Combining N-representability conditions on a budget: the out-of-plane π and unpaired electrons of the carbon dioxide anion with its C–O3 bond stretched to 2.70 Å

The carbon dioxide anion (CO₂⁻, SMILES O=[C][O-], with its heavy atoms numbered from the left), with its C–O3 bond stretched from 1.25 to 2.70 Å. It lies in the xy plane. Bond lengths in Å: O1–C 1.25. We keep 5 electrons in 8 localized ROHF/6-31G orbitals of the doublet, and freeze the other 18. Filled in the mean field: 1 = πz(O1–C), 2 = pz(O3). Half filled: 3 = p(O3). Empty: 4 = πz*(O1–C), 5 = outer pz(O3), 6 = outer p(O3), 7 = outer pz(O1), 8 = outer s(O3). Outer orbitals lie beyond the valence shells.

H = Σ h_pq E_pq + ½ Σ (pq|rs)(E_pq E_rs − δ_qr E_ps), where E_pq = a_p†a_q + b_p†b_q, and a and b annihilate up and down electrons. Our bounds are for this finite model, defined by these rounded integrals, with h_pq = h_qp, (pq|rs) = (qp|rs) = (rs|pq) and all others zero. Repulsion integrals under 4 were replaced by their mean field. All energies are in millihartree.
h11 = −1484, h22 = −1779, h33 = −1801, h44 = −1060, h55 = −514, h66 = −483, h77 = −87, h88 = −399, h12 = −2, h14 = −65, h17 = 144, h24 = −40, h25 = 379, h36 = 343, h45 = 31, h47 = 32, h57 = −6, h68 = 4
(11|11) = 627, (11|22) = 151, (11|33) = 151, (11|44) = 484, (11|55) = 154, (11|66) = 151, (11|77) = 569, (11|88) = 153, (22|22) = 735, (22|33) = 674, (22|44) = 183, (22|55) = 642, (22|66) = 585, (22|77) = 140, (22|88) = 600, (33|33) = 762, (33|44) = 183, (33|55) = 599, (33|66) = 650, (33|77) = 140, (33|88) = 609, (44|44) = 560, (44|55) = 188, (44|66) = 183, (44|77) = 410, (44|88) = 186, (55|55) = 596, (55|66) = 541, (55|77) = 143, (55|88) = 546, (66|66) = 591, (66|77) = 140, (66|88) = 545, (77|77) = 562, (77|88) = 142, (88|88) = 543
(14|14) = 132, (17|17) = 109, (23|23) = 37, (25|25) = 158, (26|26) = 17, (28|28) = 45, (35|35) = 17, (36|36) = 158, (38|38) = 46, (45|45) = 4, (47|47) = 58, (56|56) = 27, (58|58) = 93, (68|68) = 94
(11|12) = −4, (11|14) = 124, (11|17) = −126, (11|24) = −15, (11|45) = 18, (11|47) = −101, (11|57) = −8, (11|68) = −4, (22|14) = −20, (22|17) = −6, (22|24) = 34, (22|25) = −199, (22|36) = −176, (22|45) = −20, (22|47) = 6, (22|57) = 9, (33|14) = −20, (33|17) = −6, (33|24) = 30, (33|25) = −186, (33|36) = −207, (33|45) = −19, (33|47) = 7, (33|57) = 8, (44|14) = −36, (44|15) = −9, (44|17) = −80, (44|24) = −17, (44|38) = −4, (44|45) = 27, (44|47) = −19, (44|68) = −11, (55|14) = −21, (55|17) = −6, (55|24) = 28, (55|25) = −170, (55|36) = −156, (55|45) = −17, (55|47) = 7, (55|57) = 8, (66|14) = −20, (66|17) = −6, (66|24) = 24, (66|25) = −151, (66|36) = −163, (66|45) = −16, (66|47) = 6, (66|57) = 7, (77|12) = −5, (77|14) = 137, (77|17) = −108, (77|24) = −12, (77|45) = 12, (77|47) = −98, (77|57) = −9, (88|14) = −20, (88|17) = −6, (88|24) = 25, (88|25) = −136, (88|36) = −135, (88|45) = −15, (88|47) = 7, (88|57) = 8
(12|14) = −5, (14|15) = 6, (14|17) = −62, (14|45) = −5, (14|47) = −71, (14|57) = −6, (14|68) = 4, (17|45) = −5, (17|47) = 66, (23|26) = −10, (23|35) = −12, (23|56) = 27, (24|25) = −14, (24|36) = −12, (25|36) = 124, (25|45) = 11, (26|35) = 17, (26|56) = −6, (28|58) = −6, (35|56) = −7, (36|45) = 9, (38|68) = −7

What is the best lower bound on the energy E of the lowest doublet that we can find, if the conditions that we add to P, Q and G may cost 2000 in all? The variational 2-RDM (two-electron reduced density matrix) lower bound, or bootstrap, is a semidefinite program. Its unknowns are the one- and two-body moments (expectation values), and it minimizes ⟨H⟩ under conditions that the true state meets. The moments that it finds, the minimizer, need not be those of any state. They can be taken real, and averaged over spin rotations and the changes of orbitals' signs that leave H unchanged. For an open shell, averaging over rotations makes the program smaller but the bound weaker. We start with the sum rules ⟨N⟩ = 5, ⟨E_pq N⟩ = 5⟨E_pq⟩ and ⟨S²⟩ = ¾, and with ⟨O†O⟩ ≥ 0 for every O that removes two electrons (the P condition), adds two (Q) or moves one (G).

For orbital 1, say, α1 = a1†a1, β1 = b1†b1, α1′ = 1 − α1, n1 = E11, m1 = 2 − n1, q1 = n1 − 1, S1 is its spin, and z1, s1 and d1 project on zero, single and double occupation. A configuration lists the number of electrons in each orbital. The upper bound comes from a truncated configuration-interaction (CI) trial state, here CI in the configurations 22100000, 02120000, 20102000, 21001100, 12110000, 02110010, 02100020, 12100010, 21101000, 20100002, 20111000 and 21010100, at −4796.673. Its main configurations, with their weights rounded down, are 22100000 96.5%, 02120000 1.9%, 20102000 0.39%, 21001100 0.37%, 02110010 0.25%, 12110000 0.24%. We build several such states with the help of full CI, which is affordable here, and pick one with a small error. Full CI also guides the search, by showing how much is left to gain. Numbers are computed in floating point unless they are called proved. Proved bounds are rounded outwards. Unproved energies and gains can be off by 1 in their last digit, as we round them so that they add up. Working uses the printed numbers, an expectation value given without working uses the unrounded moments, and a 0 may be a small number rounded.

P, Q and G give −4805.758, which leaves a gap of 9.085. We show a few of the moments, rounded, in units of 10⁻⁴. We mostly pick ones that differ a lot from the trial state's, or that a test below depends on.
moment | meaning | trial state | minimizer
m2 | holes in pz(O3) | 128 | 4340
q3 | excess electrons in p(O3) | −39 | 3812
m1n4 | holes in πz(O1–C) times electrons in πz*(O1–C) | 860 | 1064
m1n6 | holes in πz(O1–C) times electrons in outer p(O3) | 0 | 110
m2n6 | holes in pz(O3) times electrons in outer p(O3) | 39 | 97
m2q3 | holes in pz(O3) times excess electrons in p(O3) | −39 | 3993
E63² | a pair from p(O3) to outer p(O3) | 0 | −730
Against the trial state, the minimizer changes the terms of H that move no electrons by +13.83. Among the others, it saves most on moving a pair from p(O3) to outer p(O3) (−11.54), then two electrons from pz(O3) and p(O3) to outer pz(O3) and outer p(O3) (−5.51).

Erdahl's T1 condition is ⟨O†O + OO†⟩ ≥ 0 for any sum O of products of three annihilators. The three-body terms cancel. T2 is like T1, but for products of a creator followed by two annihilators. The negative eigenvalues of the whole T1 matrix, over spin orbitals, add up to −1379 in those units, with most weight on products of the orbitals 124 (20%), 145 (16%), 146 (14%) and 147 (12%). Those of T2 add up to −3593, led by 2†14 (21%), 4†24 (16%), 1†22 (5%) and 1†14 (4%).

To find the numbered tests, we scan thousands of simple inequalities at the minimizer, and pick a few that it breaks, favouring short ones with a large estimated gain.

(1) X = m2 − q3 − n6, or 3 less the electrons in pz(O3), p(O3) and outer p(O3), takes integer values, so X² ≥ X.
⟨X⟩ = ⟨m2 − q3 − n6⟩ = 4340 − 3812 − 99 = 429
⟨X²⟩ = ⟨1 + m2 + n6 + 2 z2 − s3 + 2 d6 − 2 m2q3 − 2 m2n6 + 2 q3n6⟩ = 10000 + 4340 + 99 + 2(48) − 6149 + 2(39) − 2(3993) − 2(97) + 2(−58) = 168
⟨½X(X − 1)⟩ = ½(168) − ½(429) = −130.5, which is impossible. The trial state gives 43.

(2) An odd number of electrons in πz(O1–C), πz*(O1–C), outer p(O3) and outer pz(O1) leaves a net spin. With Y = m1 − n4 − n6 − n7 + 1 and T = S1 + S4 + S6 + S7, Y + 2Tz is odd, so its square is at least 1, and averaging over rotations gives 3Y² + 4T² ≥ 3.
⟨Y²⟩ = ⟨1 + 3 m1 − n4 − n6 − n7 + 2 z1 + 2 d4 + 2 d6 + 2 d7 − 2 m1n4 − 2 m1n6 − 2 m1n7 + 2 n4n6 + 2 n4n7 + 2 n6n7⟩ = 10000 + 3(577) − 812 − 99 − 74 + 2(270) + 2(227) + 2(39) + 2(24) − 2(1064) − 2(110) − 2(146) + 2(11) + 2(25) + 2(13) = 9324
⟨T²⟩ = ⟨¾ s1 + ¾ s4 + ¾ s6 + ¾ s7 + 2 S1·S4 + 2 S1·S6 + 2 S1·S7 + 2 S4·S6 + 2 S4·S7 + 2 S6·S7⟩ = ¾(37) + ¾(358) + ¾(21) + ¾(27) + 2(−25) + 2(0) + 2(−2) + 2(1) + 2(−18) + 2(0) ≈ 244
⟨3Y² + 4T² − 3⟩ = 3(9324) + 4(244) − 30000 = −1052, which is impossible. The trial state gives 6.2.

(3) This tests a diagonal element of T1 on πz(O1–C), πz*(O1–C) and outer pz(O1), with u = a1a4a7, writing (u,v) for ⟨u†v + vu†⟩.
(u,u) = ⟨α1α4α7 + α1′α4′α7′⟩ = ⟨½ m1 − ¼ m1n4 − ¼ m1n7 + ¼ n4n7 + ⅓ S1·S4 + ⅓ S1·S7 + ⅓ S4·S7⟩ = ½(577) − ¼(1064) − ¼(146) + ¼(25) + ⅓(−25) + ⅓(−2) + ⅓(−18) = −22.75, which is impossible. The trial state gives 0.

(4) X = m2 − q3 − n5, or 3 less the electrons in pz(O3), p(O3) and outer pz(O3), takes integer values, so X² ≥ X.
⟨X⟩ = ⟨m2 − q3 − n5⟩ = 4340 − 3812 − 115 = 413
⟨X²⟩ = ⟨1 + m2 + n5 + 2 z2 − s3 + 2 d5 − 2 m2q3 − 2 m2n5 + 2 q3n5⟩ = 10000 + 4340 + 115 + 2(48) − 6149 + 2(45) − 2(3993) − 2(192) + 2(14) = 150
⟨½X(X − 1)⟩ = ½(150) − ½(413) = −131.5, which is impossible. The trial state gives 3.5.

Braces limit O to some orbitals. Three sets in braces give the orbitals for each of O's three factors. Doublet or quartet limits O to that spin. We can ask that a few orbitals have a positive reduced density matrix, with only the electron numbers and spins that the other orbitals can complete. Its higher moments are new unknowns, shared with any other condition on those orbitals.
A condition's cost is its number of Lagrange multipliers: one for an equation or inequality, and r(r + 1)/2 for each spin block with r rows, which makes 6304 for P, Q and G. Its least eigenvalue is that of its matrix at the current minimizer, in the moments' units, with a row for each distinct product of operators. Its gain is the rise in the bound when we add it and solve again. A density matrix has a row for each allowed state. Higher moments are chosen to make the least eigenvalue as large as possible, even where kept conditions share them.
These are the candidates, each tried on its own. Some come from the tests. The others are of types drawn at random, with any orbitals picked from many choices for a large estimated gain, at this minimizer or at the one with another candidate added.
condition | cost | least eigenvalue | gain
(a) T1 on {1,4,7} | 37 | −37 | 1.169
(b) (1) for every choice of orbitals | 56 | – | 1.675
(c) density matrix of {2,5,6} | 104 | −1.1 | 0.442
(d) quartet T2 on {2,3,5,6} | 300 | −18 | 1.205
(e) density matrices of {1,2,4}, {2,3,5}, {2,4,5} and {2,4,7} | 416 | −11 | 2.408
(f) T2 on {2,3,5,6}†{2,3}{5,6} | 664 | −20 | 1.448
(g) doublet T2 on {3,5,6}†{2,3,6}{2,5,6} | 903 | −20 | 0.606
(h) T2 on {2,3,5,6}†{5,6}{2,3,6} | 1200 | −21 | 1.791

Do the gains add? We try some pairs.
conditions | cost | sum of their gains | gain together
(a) and (d) | 337 | 2.374 | 2.409
(a) and (e) | 453 | 3.577 | 2.556
(a) and (g) | 940 | 1.775 | 1.773
(a) and (h) | 1237 | 2.960 | 3.018
(b) and (c) | 160 | 2.117 | 1.989
(b) and (g) | 959 | 2.281 | 2.294
(c) and (h) | 1304 | 2.233 | 1.862
(d) and (e) | 716 | 3.613 | 3.291
(d) and (g) | 1203 | 1.811 | 1.516
(d) and (h) | 1500 | 2.996 | 1.822
(f) and (g) | 1567 | 2.054 | 1.513
(f) and (h) | 1864 | 3.239 | 1.791
Of these pairs, (f) and (h) overlap most, by 1.448. (a) and (h) help each other most, by 0.058.

These are all the combinations that fit the budget and leave no room for another candidate.
conditions | cost | sum of their gains | gain together
(a), (b), (c), (d), (e) and (f) | 1577 | 8.347 | 4.012
(a), (b), (c), (d), (e) and (g) | 1816 | 7.505 | 3.979
(a), (b), (c), (d) and (h) | 1697 | 6.282 | 3.408
(a), (b), (c), (e) and (h) | 1813 | 7.485 | 4.136
(a), (b), (c), (f) and (g) | 1764 | 5.340 | 3.099
(a), (b), (d), (f) and (g) | 1960 | 6.103 | 3.198
(a), (b), (f) and (h) | 1957 | 6.083 | 3.318
(a), (d), (e) and (h) | 1953 | 6.573 | 4.012
(b), (d), (e) and (h) | 1972 | 7.079 | 4.083
(c), (d), (f) and (g) | 1971 | 3.701 | 1.747
(c), (f) and (h) | 1968 | 3.681 | 1.862
(e), (f) and (g) | 1983 | 4.462 | 3.475
We keep (a), (b), (c), (e) and (h). Adding up the separate gains would have chosen (a), (b), (c), (d), (e) and (f), and lost 0.124.

The gap is now 4.949. What is still wrong with the minimizer?
moment | meaning | trial state | minimizer
m2 | holes in pz(O3) | 128 | 4177
q3 | excess electrons in p(O3) | −39 | 3928
S2·S4 | spin correlation of pz(O3) and πz*(O1–C) | −1 | −40
S3·S4 | spin correlation of p(O3) and πz*(O1–C) | 0 | −36
E63² | a pair from p(O3) to outer p(O3) | 0 | −631
Against the trial state, the minimizer changes the terms of H that move no electrons by +10.42. Among the others, it saves most on moving a pair from p(O3) to outer p(O3) (−9.97), then two electrons from pz(O3) and p(O3) to outer pz(O3) and outer p(O3) (−4.08).

The negative eigenvalues of T1 add up to −439, led by 146 (17%), 145 (15%), 336 (10%) and 236 (9%). Those of T2 add up to −1367, led by 3†14 (12%), 2†14 (7%), 1†13 (5%) and 4†34 (4%).

(5) Let T = S1 + S4 + S7, the spin of πz(O1–C), πz*(O1–C) and outer pz(O1), and R = S − T. They must couple to spin ½, so T·S = ½(S² + T² − R²) is 0 if T² = 0, and otherwise has these ranges: T² = ¾, −¼ to ¾; T² = 2, −½ to 1; T² = 15/4, −¾ to 5/4. So T² + 3 T·S ≥ 0.
⟨T²⟩ = ⟨¾ s1 + ¾ s4 + ¾ s7 + 2 S1·S4 + 2 S1·S7 + 2 S4·S7⟩ = ¾(35) + ¾(93) + ¾(29) + 2(−23) + 2(−2) + 2(−20) = 27.75
⟨T·R⟩ = ⟨S1·S2 + S1·S3 + S1·S5 + S1·S6 + S1·S8 + S2·S4 + S3·S4 + S4·S5 + S4·S6 + S4·S8 + S2·S7 + S3·S7 + S5·S7 + S6·S7 + S7·S8⟩ = −1 + 15 + 1 + 1 + 0 + (−40) + (−36) + (−4) + 0 + 0 + (−1) + 0 + 0 + 0 + 0 = −65
With T·S = T² + T·R, ⟨T² + 3 T·S⟩ = ⟨4 T² + 3 T·R⟩ = 4(27.75) + 3(−65) = −84, which is impossible. The trial state gives 2.

(6) An odd number of electrons in outer p(O3) and outer s(O3) leaves a net spin. With Y = 2 q3 + n6 + n8 − 1 and T = S6 − S8, Y + 2Tz is odd, so 3Y² + 4T² ≥ 3.
⟨Y²⟩ = ⟨5 − 4 q3 − n6 − n8 − 4 s3 + 2 d6 + 2 d8 + 4 q3n6 + 4 q3n8 + 2 n6n8⟩ = 50000 − 4(3928) − 100 − 8 − 4(6044) + 2(27) + 2(4) + 4(−60) + 4(−8) + 2(0) = 9794
⟨T²⟩ = ⟨¾ s6 + ¾ s8 − 2 S6·S8⟩ = ¾(46) + ¾(0) − 2(0) = 34.5
⟨3Y² + 4T² − 3⟩ = 3(9794) + 4(34.5) − 30000 = −480, which is impossible. The trial state gives 462.

T2′ extends T2 by letting each of its two squares add its own single annihilators, on any of the same orbitals, to O.
Leaving out each addition in turn would lose 0.039, 0.104, 0.037, 0.746 and 1.261. For comparison, P, Q and G would leave 6.036 with all of T1 at a cost of 15792, or 1.436 with all of T2′ at a cost of 164856.

For the member of the multiplet with Sz = S, which S₊ annihilates, instead of the average over rotations, P, Q and G alone would cost 18200 and leave an energy gap of 3.872.

For the conditions that we kept, the Lagrange multipliers write H as a constant plus terms with nonnegative expectation values (a sum-of-squares certificate, too long to print). Rounding them and the trial state, checking in exact arithmetic and rounding the result outwards proves −4801.623 ≤ E ≤ −4796.673.
Evaluating the certificate in the trial state shows where the remaining gap is, rounded so as to add up: 0.789 in P, 0.684 in Q, 1.615 in G, 0.017 in T1 on {1,4,7}, 0.459 in (1) for every choice of orbitals, 0.176 in the density matrix of {2,5,6}, 0.265 in the density matrices of {1,2,4}, {2,3,5}, {2,4,5} and {2,4,7} and 0.944 in T2 on {2,3,5,6}†{5,6}{2,3,6}. Full CI gives −4797.743, so 1.070 of the gap is the trial state's own error.